Choosing N-representability conditions beyond P, Q and G: 8 electrons in 7 orbitals of the molecule N=C=C=O with its N–C2–C3–O dihedral at 115°

The molecule C₂HNO (SMILES N=C=C=O, with its heavy atoms numbered from the left), turned about its C2–C3 bond so that the dihedral N–C2–C3–O is 115° (from 180°). Bond lengths in Å: N–C2 1.24; C2–C3 1.31. We keep 8 electrons in 7 localized RHF/6-31G orbitals, and freeze the other 20. Filled in the mean field: 1 = σ(C2–C3), 2 = p(O), 3 = π(N–C2), 4 = π(C2–C3). Empty: 5 = π*(N–C2), 6 = π*(C2–C3), 7 = σ*(C2–C3).

H = Σ h_pq E_pq + ½ Σ (pq|rs)(E_pq E_rs − δ_qr E_ps), where E_pq = a_p†a_q + b_p†b_q, and a and b annihilate up and down electrons. Our bounds are for this finite model, defined by these rounded integrals, with h_pq = h_qp, (pq|rs) = (qp|rs) = (rs|pq) and all others zero. Repulsion integrals under 12 were replaced by their mean field. All energies are in millihartree.
h11 = −4113, h22 = −2862, h33 = −2825, h44 = −3201, h55 = −2603, h66 = −2874, h77 = −2770, h12 = −55, h13 = −10, h14 = 13, h16 = 73, h17 = −49, h23 = −2, h24 = −95, h26 = 169, h27 = 53, h34 = −5, h35 = 420, h46 = −19, h47 = −54, h56 = −18, h57 = −12, h67 = −14
(11|11) = 742, (11|22) = 307, (11|33) = 382, (11|44) = 525, (11|55) = 419, (11|66) = 502, (11|77) = 695, (22|22) = 709, (22|33) = 193, (22|44) = 286, (22|55) = 201, (22|66) = 381, (22|77) = 317, (33|33) = 484, (33|44) = 359, (33|55) = 505, (33|66) = 338, (33|77) = 400, (44|44) = 491, (44|55) = 388, (44|66) = 460, (44|77) = 521, (55|55) = 549, (55|66) = 363, (55|77) = 442, (66|66) = 481, (66|77) = 516, (77|77) = 704
(13|13) = 26, (14|14) = 75, (15|15) = 30, (16|16) = 31, (17|17) = 140, (24|24) = 14, (26|26) = 74, (34|34) = 12, (35|35) = 155, (37|37) = 15, (45|45) = 16, (46|46) = 134, (47|47) = 30, (57|57) = 27, (67|67) = 47
(11|12) = 17, (11|14) = −13, (11|16) = −27, (11|26) = −68, (11|27) = −23, (11|35) = −120, (11|47) = 28, (22|17) = −45, (22|24) = 15, (22|26) = 135, (22|27) = 23, (22|35) = −33, (22|46) = −76, (22|67) = 42, (33|17) = 60, (33|24) = −18, (33|26) = −43, (33|35) = 27, (33|46) = 70, (33|67) = −31, (44|17) = 15, (44|26) = −61, (44|27) = −15, (44|35) = −89, (44|46) = 29, (44|47) = 24, (55|14) = 14, (55|17) = 81, (55|24) = −22, (55|26) = −48, (55|35) = 15, (55|46) = 86, (55|67) = −31, (66|17) = −20, (66|24) = 12, (66|26) = −33, (66|35) = −67, (66|46) = −21, (77|12) = 16, (77|16) = −27, (77|26) = −68, (77|27) = −22, (77|35) = −117, (77|47) = 16
(13|15) = −26, (13|37) = 13, (13|57) = −23, (14|17) = 25, (14|24) = −12, (14|35) = −15, (14|46) = 46, (14|67) = 40, (15|37) = −17, (15|57) = 26, (16|47) = 23, (17|24) = −28, (17|35) = −34, (17|46) = 97, (17|67) = −28, (24|46) = −40, (26|27) = 17, (26|35) = 12, (34|45) = −12, (35|46) = −28, (37|57) = −18, (46|67) = −15

How cheaply can we bound the energy E of the lowest singlet to within 1.5? The variational 2-RDM (two-electron reduced density matrix) lower bound, or bootstrap, is a semidefinite program. Its unknowns are the one- and two-body moments (expectation values), and it minimizes ⟨H⟩ under conditions that the true state meets. The moments that it finds, the minimizer, need not be those of any state. They can be taken real, and averaged over spin rotations. We start with the sum rules ⟨N⟩ = 8, ⟨E_pq N⟩ = 8⟨E_pq⟩ and ⟨S²⟩ = 0, and with ⟨O†O⟩ ≥ 0 for every O that removes two electrons (the P condition), adds two (Q) or moves one (G). At each step we try further conditions, going on to larger ones, up to a limit, if none gains much. We shortlist them by their results, and from that list keep the cheapest that meets the target, or else the cheapest that gains at least half as much as the best.

For orbital 1, say, α1 = a1†a1, β1 = b1†b1, α1′ = 1 − α1, n1 = E11, m1 = 2 − n1, S1 is its spin, and s1 and d1 project on single and double occupation. A configuration lists the number of electrons in each orbital. The upper bound comes from a truncated configuration-interaction (CI) trial state, here multireference CISD (up to two electrons moved from 2222000 or 2202200), at −15698.69. Its main configurations, with their weights rounded down, are 2222000 93.1%, 2202200 3.2%, 2220020 1.9%, 1221011 0.51%, 2022020 0.23%, 0222002 0.19%. We build several such states with the help of full CI, which is affordable here, and pick one with a small error. Full CI also guides the search, by showing how much is left to gain. Numbers are computed in floating point unless they are called proved. Proved bounds are rounded outwards. Unproved energies and gains can be off by 1 in their last digit, as we round them so that they add up. Working uses the printed numbers, an expectation value given without working uses the unrounded moments, and a 0 may be a small number rounded.

Step 1. P, Q and G give −15705.04, which leaves a gap of 6.35. We show a few of the moments, rounded, in units of 10⁻⁴. We mostly pick ones that differ a lot from the trial state's, or that a test below depends on.
moment | meaning | trial state | minimizer
m1n5 | holes in σ(C2–C3) times electrons in π*(N–C2) | 19 | 150
m1n7 | holes in σ(C2–C3) times electrons in σ*(C2–C3) | 140 | 216
m3n6 | holes in π(N–C2) times electrons in π*(C2–C3) | 56 | 314
m4n5 | holes in π(C2–C3) times electrons in π*(N–C2) | 56 | 319
n5n6 | electrons in π*(N–C2) times electrons in π*(C2–C3) | 56 | 366
E71² | a pair from σ(C2–C3) to σ*(C2–C3) | −873 | −1067
E71E64 | electrons from σ(C2–C3) to σ*(C2–C3) and from π(C2–C3) to π*(C2–C3) | −1314 | −1497
Against the trial state, the minimizer changes the terms of H that move no electrons by +10.0. Among the others, it saves most on moving two electrons from σ(C2–C3) and π(C2–C3) to π*(C2–C3) and σ*(C2–C3) (−3.8), then a pair from σ(C2–C3) to σ*(C2–C3) (−2.7), then two electrons from σ(C2–C3) and π(N–C2) to π*(N–C2) and σ*(C2–C3) (−1.5).
With K = n5 + n6 + n7 electrons excited, ⟨K(K − 1)⟩/⟨K⟩ would be 1 for double excitations alone. It is 1.06 in the trial state and 1.66 in the minimizer, whose excitations come in larger bunches.

Erdahl's T1 condition is ⟨O†O + OO†⟩ ≥ 0 for any sum O of products of three annihilators. The three-body terms cancel. T2 is like T1, but for products of a creator followed by two annihilators. The negative eigenvalues of the whole T1 matrix, over spin orbitals, add up to −1082 in those units, with most weight on products of the orbitals 157 (10%), 345 (9%), 167 (8%) and 466 (6%). Those of T2 add up to −6021, led by 6†35 (5%), 5†35 (4%), 3†46 (3%) and 4†46 (3%).

To find the numbered tests, we scan thousands of simple inequalities at the minimizer, and pick a few that it breaks, favouring short ones with a large estimated gain.

(1) X = α5 + α7 + β7 − α1′ − β1′ takes integer values, so X(X − 1) ≥ 0.
⟨½X(X − 1)⟩ = ⟨α1′ + β1′ + α1′β1′ − α1′α5 − β1′α5 − α1′α7 − β1′α7 − α1′β7 − β1′β7 + α5α7 + α5β7 + α7β7⟩ = 71 + 71 + 43 − 37 − 38 − 66 − 42 − 42 − 66 + 25 + 25 + 40 = −16, which is impossible. The trial state gives 9.6.

Braces limit O to some orbitals. Three sets in braces give the orbitals for each of O's three factors. Doublet or quartet limits O to that spin. We can ask that a few orbitals have a positive reduced density matrix, with only the electron numbers and spins that the other orbitals can complete. Its higher moments are new unknowns, shared with any other condition on those orbitals.
A condition's cost is its number of Lagrange multipliers: one for an equation or inequality, and r(r + 1)/2 for each spin block with r rows, which makes 3724 for P, Q and G. Its least eigenvalue is that of its matrix at the current minimizer, in the moments' units, with a row for each distinct product of operators. Its gain is the rise in the bound when we add it and solve again. A density matrix has a row for each allowed state. Higher moments are chosen to make the least eigenvalue as large as possible, even where kept conditions share them.
To search for good orbitals for a type of condition, we estimate the gains of many choices, solve with up to three of the most promising, and list the best. Other candidates may just take the orbitals of a numbered test. In all we solve with 13 conditions, and list 6.
condition | cost | least eigenvalue | gain
density matrix of {1,4,7} | 105 | −1.3 | 0.53
(1) for every choice of orbitals | 105 | – | 0.04
T1 on {1,4,6,7} | 220 | −20 | 0.84
T1 on {1,4}{2,7}{1,4,6,7} | 289 | −17 | 0.80
quartet T1 | 630 | −15 | 0.44
quartet T2 on {1,4,5,7}†{1,4,6,7}{3,4,6,7} | 820 | −18 | 1.07
We keep T1 on {1,4,6,7}, and the gap falls to 5.51.

Step 2. The unit is now 10⁻⁵.
moment | meaning | trial state | minimizer
d7 | σ*(C2–C3) doubly occupied | 214 | 388
m3n6 | holes in π(N–C2) times electrons in π*(C2–C3) | 557 | 4135
m4n6 | holes in π(C2–C3) times electrons in π*(C2–C3) | 9155 | 10454
n5n6 | electrons in π*(N–C2) times electrons in π*(C2–C3) | 557 | 4471
E71E64 | electrons from σ(C2–C3) to σ*(C2–C3) and from π(C2–C3) to π*(C2–C3) | −13144 | −14491
⟨K(K − 1)⟩/⟨K⟩ is 1.74, against 1.06 in the trial state.

The negative eigenvalues of T1 add up to −10198, led by 157 (13%), 345 (7%), 466 (6%) and 155 (5%). Those of T2 add up to −56192, led by 5†35 (4%), 6†35 (4%), 3†15 (4%) and 3†35 (3%).

(2) The spin of π(C2–C3) can couple to σ*(C2–C3) only while that holds one electron, and S4·S7 is −¾ in a singlet and ¼ in a triplet. So S4·S7 ≤ ¼ s7.
⟨¼ s7 − S4·S7⟩ = ¼(546) − 155 = −18.5, which is impossible. The trial state gives 50.

(3) This tests the amplitude for moving two electrons from π(C2–C3) and π*(C2–C3) to σ(C2–C3) and σ*(C2–C3) with the T1 operators u = a1a2a7 and v = a2a4a6, writing (u,v) for ⟨u†v + vu†⟩.
(u,u) = ⟨α1α2α7 + α1′α2′α7′⟩ = ⟨α7 + α1′α2′ − α1′α7 − α2′α7⟩ = 661 + 22 − 612 − 80 = −9, which is already impossible
(v,v) = ⟨α2α4α6 + α2′α4′α6′⟩ = ⟨α6 + α2′α4′ − α2′α6 − α4′α6⟩ = 3123 + 46 − 412 − 2748 = 9
(u,v) = ⟨−a1†a7†a6a4⟩ = 74
For O = u − v, (O,O) = −9 + 9 − 2(74) = −148, which is impossible. The trial state gives 27.1. Mixing in 148/175.1 ≈ 85% of the trial state would repair it, so alone it can close at most that much of the gap.

A triangle inequality says that the probabilities of an occupation pattern on three spin orbitals and of its opposite have a nonnegative sum.
We solve with 16 conditions, and list 10.
condition | cost | least eigenvalue | gain
(3) alone | 1 | – | 0.28
(2) for every choice of orbitals | 42 | – | 0.02
T1 on {2}{1,4}{6,7} | 46 | −79 | 0.29
density matrix of {1,6,7} | 105 | −8.3 | 0.32
T1 on {1,3,5,7} | 220 | −323 | 0.81
quartet T2 on {1,3,5,7} | 300 | −220 | 0.71
quartet T1 | 630 | −161 | 0.56
all triangle inequalities | 728 | −124 | 0.06
quartet T2 on {1,4,5,7}†{1,4,6,7}{3,4,6,7} | 820 | −123 | 0.71
T1 on {1,7}{1,3,6,7}{3,4,5,6,7} | 1008 | −351 | 1.03
We keep T1 on {1,3,5,7}, and the gap falls to 4.70.

Step 3. The unit is now 10⁻⁴.
moment | meaning | trial state | minimizer
m1n7 | holes in σ(C2–C3) times electrons in σ*(C2–C3) | 140 | 181
m4n5 | holes in π(C2–C3) times electrons in π*(N–C2) | 56 | 503
m4n6 | holes in π(C2–C3) times electrons in π*(C2–C3) | 916 | 1037
n5n6 | electrons in π*(N–C2) times electrons in π*(C2–C3) | 56 | 490
E61E74 | electrons from σ(C2–C3) to π*(C2–C3) and from π(C2–C3) to σ*(C2–C3) | 160 | 66
⟨K(K − 1)⟩/⟨K⟩ is 1.78, against 1.06 in the trial state.

The negative eigenvalues of T1 add up to −1030, led by 345 (9%), 456 (8%), 455 (6%) and 335 (5%). Those of T2 add up to −5767, led by 5†35 (4%), 6†35 (4%), 3†46 (4%) and 3†45 (3%).

(4) This tests the amplitude for moving two electrons from π(C2–C3) and π*(C2–C3) to σ(C2–C3) and σ*(C2–C3) with the T1 operators u = a1b2a7, v = b2a4a6 and w = a2b2a6.
(u,u) = ⟨α1β2α7 + α1′β2′α7′⟩ = ⟨α7 + α1′β2′ − α1′α7 − β2′α7⟩ = 65 + 2 − 56 − 12 = −1, which is already impossible
(v,v) = ⟨β2α4α6 + β2′α4′α6′⟩ = ⟨α6 + β2′α4′ − β2′α6 − α4′α6⟩ = 313 + 14 − 39 − 273 = 15
(w,w) = ⟨α2β2α6 + α2′β2′α6′⟩ = ⟨α6 + α2′β2′ − α2′α6 − β2′α6⟩ = 313 + 33 − 41 − 39 = 266
(u,v) = ⟨−a1†a7†a6a4⟩ = 9
(u,w) = ⟨a1†a7†a6a2⟩ = 2
(v,w) = ⟨a4†a2β2′ − a4†a2α6⟩ = 13 − 53 = −40
For O = 9u − 6v − w, (O,O) = 81(−1) + 36(15) + 266 − 108(9) − 18(2) + 12(−40) = −763, which is impossible. The trial state gives 294. So alone it can close at most 763/1057 ≈ 72% of the gap.

T2′ extends T2 by letting each of its two squares add its own single annihilators, on any of the same orbitals, to O.
We solve with 25 conditions, and list 12.
condition | cost | least eigenvalue | gain
(4) alone | 1 | – | 0.15
(4) with any coefficients | 6 | −6.7 | 0.15
density matrix of {2,4,7} | 105 | −0.93 | 0.18
quartet T1 on {1,2,4,5,6,7} | 210 | −12 | 0.25
T1 on {3,4,5,6} | 220 | −54 | 0.18
all triangle inequalities | 728 | −2.1 | 0.01
quartet T2 on {1,3,4,7}†{1,5,6,7}{3,5,6,7} | 820 | −12 | 0.29
T1 on {1,2,4,6,7} | 875 | −13 | 0.58
T1 on {1,3,4}{3,5,6}{3,5,6,7} | 981 | −73 | 0.43
T1 on {1,7}{1,3,6,7}{3,4,5,6,7} | 1008 | −16 | 0.29
density matrices of {1,2,4,7} and {1,4,6,7} | 1804 | −0.35 | 0.91
T2′ on {3,4,5,6}†{3,4,5}{3,5,6} | 2380 | −120 | 0.27
We keep T1 on {1,2,4,6,7}, and the gap falls to 4.12.

Step 4.
moment | meaning | trial state | minimizer
m3n6 | holes in π(N–C2) times electrons in π*(C2–C3) | 56 | 543
m4n5 | holes in π(C2–C3) times electrons in π*(N–C2) | 56 | 550
n5n6 | electrons in π*(N–C2) times electrons in π*(C2–C3) | 56 | 548
E64² | a pair from π(C2–C3) to π*(C2–C3) | −2820 | −2950
E61E74 | electrons from σ(C2–C3) to π*(C2–C3) and from π(C2–C3) to σ*(C2–C3) | 160 | 78
Against the trial state, the minimizer changes the terms of H that move no electrons by +7.7. Among the others, it saves most on moving two electrons from σ(C2–C3) and π(C2–C3) to π*(C2–C3) and σ*(C2–C3) (−1.9), then a pair from π(C2–C3) to π*(C2–C3) (−1.7), then two electrons from σ(C2–C3) and π(N–C2) to π*(N–C2) and σ*(C2–C3) (−1.3).
⟨K(K − 1)⟩/⟨K⟩ is 1.83, against 1.06 in the trial state.

The negative eigenvalues of T1 add up to −932, led by 455 (8%), 345 (7%), 456 (7%) and 335 (6%). Those of T2 add up to −5333, led by 5†35 (5%), 3†45 (5%), 3†46 (4%) and 5†36 (4%).

(5) This tests the amplitude for moving two electrons from π(C2–C3) and π*(N–C2) to π(N–C2) and π*(C2–C3) with the T1 operators u = a3a4b5, v = b3a4a5, w = a1a4b7 and x = a3b3a6.
(u,u) = ⟨α3α4β5 + α3′α4′β5′⟩ = ⟨β5 + α3′α4′ − α3′β5 − α4′β5⟩ = 369 + 130 − 349 − 137 = 13
(v,v) = ⟨β3α4α5 + β3′α4′α5′⟩ = ⟨α5 + β3′α4′ − β3′α5 − α4′α5⟩ = 369 + 126 − 349 − 138 = 8
(w,w) = ⟨α1α4β7 + α1′α4′β7′⟩ = ⟨β7 + α1′α4′ − α1′β7 − α4′β7⟩ = 64 + 11 − 32 − 27 = 16
(x,x) = ⟨α3β3α6 + α3′β3′α6′⟩ = ⟨α6 + α3′β3′ − α3′α6 − β3′α6⟩ = 315 + 346 − 139 − 133 = 389
(u,v) = ⟨−a3†b5†b3a5⟩ = −8
(u,w) = ⟨a1†b7†b5a3⟩ = 9
(u,x) = ⟨−a6†b3†b5a4⟩ = 78
(v,w) = ⟨−a1†b7†b3a5⟩ = −4
(v,x) = ⟨−a3†a6†a5a4⟩ = −62
(w,x) = 0
For O = 4u − 3v − 2w − x, (O,O) = 16(13) + 9(8) + 4(16) + 389 − 24(−8) − 16(9) − 8(78) + 12(−4) + 6(−62) + 4(0) = −263, which is impossible. The trial state gives 265. So alone it can close at most 263/528 ≈ 50% of the gap.

We solve with 18 conditions, and list 10.
condition | cost | least eigenvalue | gain
(5) alone | 1 | – | 0.06
T1 on {1,3}{3,4}{5,6,7} | 276 | −15 | 0.21
quartet T1 | 630 | −18 | 0.28
T1 on {1,3,4,5,7} | 875 | −40 | 0.53
density matrices of {1,2,4,7} and {1,4,6,7} | 1804 | −0.18 | 0.50
quartet T2 on {3,4,5,6}†{1,4,5,6,7}{3,4,5,6,7} | 1830 | −62 | 0.54
T1 on {1,3,4,5,6,7} | 2695 | −82 | 1.17
quartet T2 on {1,3,5,6,7}†{1,4,5,6,7}{3,4,5,6,7} | 2850 | −63 | 1.14
T2′ on {1,3,5,7} | 2928 | −12 | 0.39
T2 on {1,3,4,5,6}†{1,3,4}{5,6,7} | 5130 | −30 | 0.60
We keep T1 on {1,3,4,5,6,7}, and the gap falls to 2.95.

Step 5.
moment | meaning | trial state | minimizer
m3n6 | holes in π(N–C2) times electrons in π*(C2–C3) | 56 | 150
m4n5 | holes in π(C2–C3) times electrons in π*(N–C2) | 56 | 146
n5n6 | electrons in π*(N–C2) times electrons in π*(C2–C3) | 56 | 162
E64² | a pair from π(C2–C3) to π*(C2–C3) | −2820 | −2934
E71E64 | electrons from σ(C2–C3) to σ*(C2–C3) and from π(C2–C3) to π*(C2–C3) | −1314 | −1385
⟨K(K − 1)⟩/⟨K⟩ is 1.26, against 1.06 in the trial state.

The negative eigenvalues of T1 add up to −95, led by 466 (9%), 356 (8%), 157 (7%) and 357 (7%). Those of T2 add up to −944, led by 5†35 (5%), 3†35 (5%), 4†46 (4%) and 6†46 (4%).

We solve with 8 conditions, and list 6.
condition | cost | least eigenvalue | gain
quartet T1 | 630 | −1.6 | 0.02
density matrices of {1,3,5,7} and {1,4,6,7} | 1804 | −0.14 | 0.34
T1 on {1,2,4,5,6,7} | 2695 | −3.0 | 0.07
all of T1 | 6958 | −9.8 | 0.29
T2 on {1,3,4,5,6,7}†{5,6,7}{1,3,4,5,6} | 14874 | −9.3 | 0.34
T2′ on {1,2,3,4,5,6,7}†{1,3,4,5,7}{1,3,4,6,7} | 37443 | −19 | 1.25
The last addition has cut the gain of quartet T1 from 0.28 to 0.02. We keep T2′ on {1,2,3,4,5,6,7}†{1,3,4,5,7}{1,3,4,6,7}, and the gap falls to 1.70.

We stop here, as the conditions have grown too costly.

These five additions cost 41453, and fall short of the target. Leaving out each addition in turn would lose 0.00, 0.00, 0.01, 0.00 and 1.25. For comparison, P, Q and G would leave 2.66 with all of T1 at a cost of 6958, or 1.24 with all of T2′ at a cost of 74781.

For the conditions that we kept, the Lagrange multipliers write H as a constant plus terms with nonnegative expectation values (a sum-of-squares certificate, too long to print). Rounding them and the trial state, checking in exact arithmetic and rounding the result outwards proves −15700.40 ≤ E ≤ −15698.69.
Evaluating the certificate in the trial state shows where the remaining gap is, rounded so as to add up: 0.01 in P, 0.14 in Q, 0.54 in G, 0.05 in T1 on {1,2,4,6,7}, 0.01 in T1 on {1,3,4,5,6,7} and 0.95 in T2′ on {1,2,3,4,5,6,7}†{1,3,4,5,7}{1,3,4,6,7}. The other conditions have under 0.01 each. Full CI gives −15699.81, so 1.12 of the gap is the trial state's own error.